Weighted clusters for the spin-1/2 XXZ model in a field on the deltoidal trihexagonal lattice with centred squares, J = (1, 1, 1, 1, 1), Δ = 2, h = 2

Spins 1/2 sit on the infinite deltoidal trihexagonal lattice with centred squares. Its 2D cell has twelve sites (A, B1 to B3, C1, C2, D1 to D6), and B1(−1,1) is B1 shifted by (−1,1) cells. Each cell's 36 bonds form five symmetry classes:
class 1, J₁ = 1: A–B1, A–B1(−1,1), A–B2, A–B2(0,1), A–B3, A–B3(−1,0) (making a connected net)
class 2, J₂ = 1: B1–C1, B1–C2, B2–C1, B2–C2(−1,0), B3–C1(0,1), B3–C2 (making a connected net)
class 3, J₃ = 1: B1–D1, B1–D2, B1–D3, B1–D5, B2–D1, B2–D2(−1,0), B2–D4(−1,0), B2–D6(0,−1), B3–D3(0,1), B3–D4, B3–D5, B3–D6 (spokes, making a connected net)
class 4, J₄ = 1: C1–D1, C1–D3, C1–D6(0,−1), C2–D2, C2–D4, C2–D5 (spokes, making three-arm stars)
class 5, J₅ = 1: A–D1, A–D2(−1,1), A–D3(−1,1), A–D4(−1,0), A–D5, A–D6 (spokes, making six-arm stars)
H = Σ J (SˣᵢSˣⱼ + SʸᵢSʸⱼ + Δ SᶻᵢSᶻⱼ) − h Σ Sᶻᵢ counts each bond once, with Δ = 2, h = 2 and ħ = 1. Bound the ground-state energy per site, e.

Bounds are rounded outwards (lower ones down, upper ones up), and the levels in the term-by-term sum down. Gaps and percentages come from the printed numbers.

Let t₁, t₂, t₃, t₄, t₅ be the means of ⟨SˣSˣ + SʸSʸ⟩ over each class, z₁, z₂, z₃, z₄, z₅ those of ⟨SᶻSᶻ⟩ over each class and m(A), m(B), m(C), m(D) those of ⟨Sᶻ⟩ over each letter's sites. Then e = 0.5 t₁ + 0.5 t₂ + t₃ + 0.5 t₄ + 0.5 t₅ + z₁ + z₂ + 2z₃ + z₄ + z₅ − (1/6)m(A) − 0.5 m(B) − (1/3)m(C) − m(D). Let each bond take the field (1/6)|J| from an A site, 0.25 |J| from a B site, (1/3)|J| from a C site and 0.5 |J| from a D site. One bond splits by its total Sᶻ, with levels −0.5 ± √(0.5² + (1/24)²), 7/24, 17/24 in class 1; −0.5 ± √(0.5² + (1/24)²), 5/24, 19/24 in class 2; −0.5 ± √0.265625, 0.125, 0.875 in class 3; −0.5 ± √(0.5² + (1/12)²), 1/12, 11/12 in class 4; −0.5 ± √(5/18), 1/6, 5/6 in class 5. Term by term, e ≥ −1.0018 − 1.0154 − (1/2) × 1.0069 − (1/2) × 1.0271 = −3.0342.

Any state bounds e from above. These repeat a unit along the given cell vectors, perhaps with commuting or disjoint gates on top, so that interval arithmetic can evaluate them on the infinite lattice.
optimized unit | repeated by | e ≤
twelve unentangled spins | (1,0) (0,1) | −1 + 10⁻⁶
twelve spins with 36 commuting gates exp(−iθSᶻSᶻ), one a bond, in local axes | (1,0) (0,1) | −1.0676
one 12-site cluster | (1,0) (0,1) | −1.0453
one 12-site cluster joined by two 4-site gates | (1,0) (0,1) | −1.0643

For Anderson's cluster bound, spread one cell's total couplings, 6 for t₁, 6 for t₂, 12 for t₃, 6 for t₄, 6 for t₅, 12 for z₁, 12 for z₂, 24 for z₃, 12 for z₄, 12 for z₅, −2 for m(A), −6 for m(B), −4 for m(C) and −12 for m(D), over the matching terms in a cluster, to make an operator W. Averaged over its symmetry copies, ⟨W⟩ = 12e in the ground state, so e ≥ λ/12 for its lowest eigenvalue λ. The weights can be tuned, and other terms added with weights that cancel over equivalent places, since neither changes that average. These are six of 50 clusters tried with tuned weights, each the best trade-off of bound and simplicity in its size range, except IV, picked as a weaker contrast:
I, a class-3 bond with four of its eight neighbours: B1, D1, C1, B2, A, C2
II, a class-2 bond with six of its ten neighbours: B1, C1, D1, D3, B2, B3(0,−1), A, A(1,−1)
III, a class-2 bond with eight of its ten neighbours: B1, C1, D1, D3, B2, B3(0,−1), A, A(1,−1), D2, D5
IV, C1 with its six neighbours and three further sites: C1, D1, D3, D6(0,−1), B1, B2, B3(0,−1), A, A(0,−1), A(1,−1)
V, a class-2 bond with its ten neighbours: B1, C1, D6(0,−1), C2, D1, D3, B2, B3(0,−1), A, A(1,−1), D2, D5
VI, a class-2 bond with its ten neighbours and two further sites: B1, C1, D6(0,−1), C2, D1, D3, B2, B3(0,−1), A, A(1,−1), D2, D5, B3, B2(1,0)

The table has certified lower bounds on e, with the number of free weights in brackets. The gap is from a row's best bound to the best trial state's energy, relative to that energy's magnitude, 1.0676.
cluster | sites | bonds by class | equal weights | tuned weights | added pair terms | added three-site terms | gap | seconds
I | 6 | 2+3+2+1+1 | −1.2978 | −1.1838 (10) | −1.1800 (12) | −1.1797 (33) | 11% | 0.4
II | 8 | 4+3+4+2+2 | −1.1551 | −1.1477 (7) | −1.1477 (9) | −1.1470 (36) | 7.4% | 1
III | 10 | 4+3+6+2+4 | −1.2892 | −1.1327 (12) | −1.1324 (18) | −1.1269 (76) | 5.6% | 7
IV | 10 | 6+3+6+3+3 | −1.1394 | none free | none free | none free | 6.7% | 0.2
V | 12 | 4+4+8+5+4 | −1.1666 | −1.1174 (22) | −1.1159 (38) | not run | 4.5% | 8
VI | 14 | 6+6+10+5+4 | −1.1553 | −1.1048 (29) | −1.1032 (59) | not run | 3.3% | 39
On VI, tuned weights close 58% of the gap from −1.1553 and added pair terms 1.8%.

Number the sites of IV from 1 to 10. Equal weights put 1 for t₁ on 5–8, 5–10, 6–8, 6–9, 7–9, 7–10; 2 for t₂ on 1–5, 1–6, 1–7; 2 for t₃ on 2–5, 2–6, 3–5, 3–7, 4–6, 4–7; 2 for t₄ on 1–2, 1–3, 1–4; 2 for t₅ on 2–8, 3–10, 4–9; 2 for z₁ on 5–8, 5–10, 6–8, 6–9, 7–9, 7–10; 4 for z₂ on 1–5, 1–6, 1–7; 4 for z₃ on 2–5, 2–6, 3–5, 3–7, 4–6, 4–7; 4 for z₄ on 1–2, 1–3, 1–4; 4 for z₅ on 2–8, 3–10, 4–9; −2/3 for m(A) on 8, 9, 10; −2 for m(B) on 5, 6, 7; −4 for m(C) on 1; −4 for m(D) on 2, 3, 4. For total Sᶻ = −1, 0, 1, 2, 3, W's lowest levels are −12.3311, −13.2234, −13.6726, −13.3950, −8.2211, and no other sector goes below the least of them. Interval Cholesky factorization proves W ≥ −13.6726, so e ≥ −1.1394.

The best lower bound is the table's entry for VI with added pair terms, whose certificate isn't printed. So −1.1032 ≤ e ≤ −1.0676, which is 0.0676 to 0.1032 below the unentangled state's −1.
uncertified mean | optimum of cluster VI | best trial state | difference × coefficient in e
t₁ | −0.1074 | −0.0625 | 0.0225
t₂ | −0.1201 | −0.0644 | 0.0279
t₃ | 0.0008 | −0.0650 | −0.0658
t₄ | −0.0723 | 0.0088 | 0.0406
t₅ | −0.0917 | 0.0084 | 0.0501
z₁ | −0.2027 | −0.2245 | −0.0218
z₂ | −0.2041 | −0.2304 | −0.0263
z₃ | 0.1317 | −0.2326 | −0.7286
z₄ | −0.1364 | 0.2389 | 0.3753
z₅ | −0.1510 | 0.2329 | 0.3839
m(A) | −0.2958 | 0.4743 | −0.1284
m(B) | 0.2808 | −0.4651 | 0.3730
m(C) | −0.2732 | 0.4866 | −0.2533
m(D) | 0.4772 | 0.4909 | −0.0137
The last column adds up to 0.0354, which differs from cluster VI's gap of 0.0356 owing to rounding.

Retuning cluster V, without added terms, at other values of h gives these bounds, beside some of its uncertified means:
h | e ≥ | m(A) | m(B) | m(C) | m(D)
0.5 | −0.8681 | −0.26 | −0.06 | −0.19 | 0.34
1 | −0.9310 | −0.28 | −0.02 | −0.20 | 0.40
1.5 | −1.0098 | −0.28 | 0.08 | −0.21 | 0.45
2.5 | −1.2350 | −0.42 | 0.39 | −0.38 | 0.48
3 | −1.3549 | −0.44 | 0.42 | −0.40 | 0.48
4 | −1.5975 | −0.45 | 0.43 | −0.41 | 0.48
Used as a trial state at another h, the original ground state has energy e + (−(1/12)m(A) − 0.25 m(B) − (1/6)m(C) − 0.5 m(D))(h − 2), which can't be below that row's bound. Since e ≤ −1.0676, h = 4 gives (1/12)m(A) + 0.25 m(B) + (1/6)m(C) + 0.5 m(D) ≤ (−1.5975 + 1.0676)/(−2) ≤ 0.265 and h = 1 gives (1/12)m(A) + 0.25 m(B) + (1/6)m(C) + 0.5 m(D) ≥ (−0.9310 + 1.0676)/1 ≥ 0.136.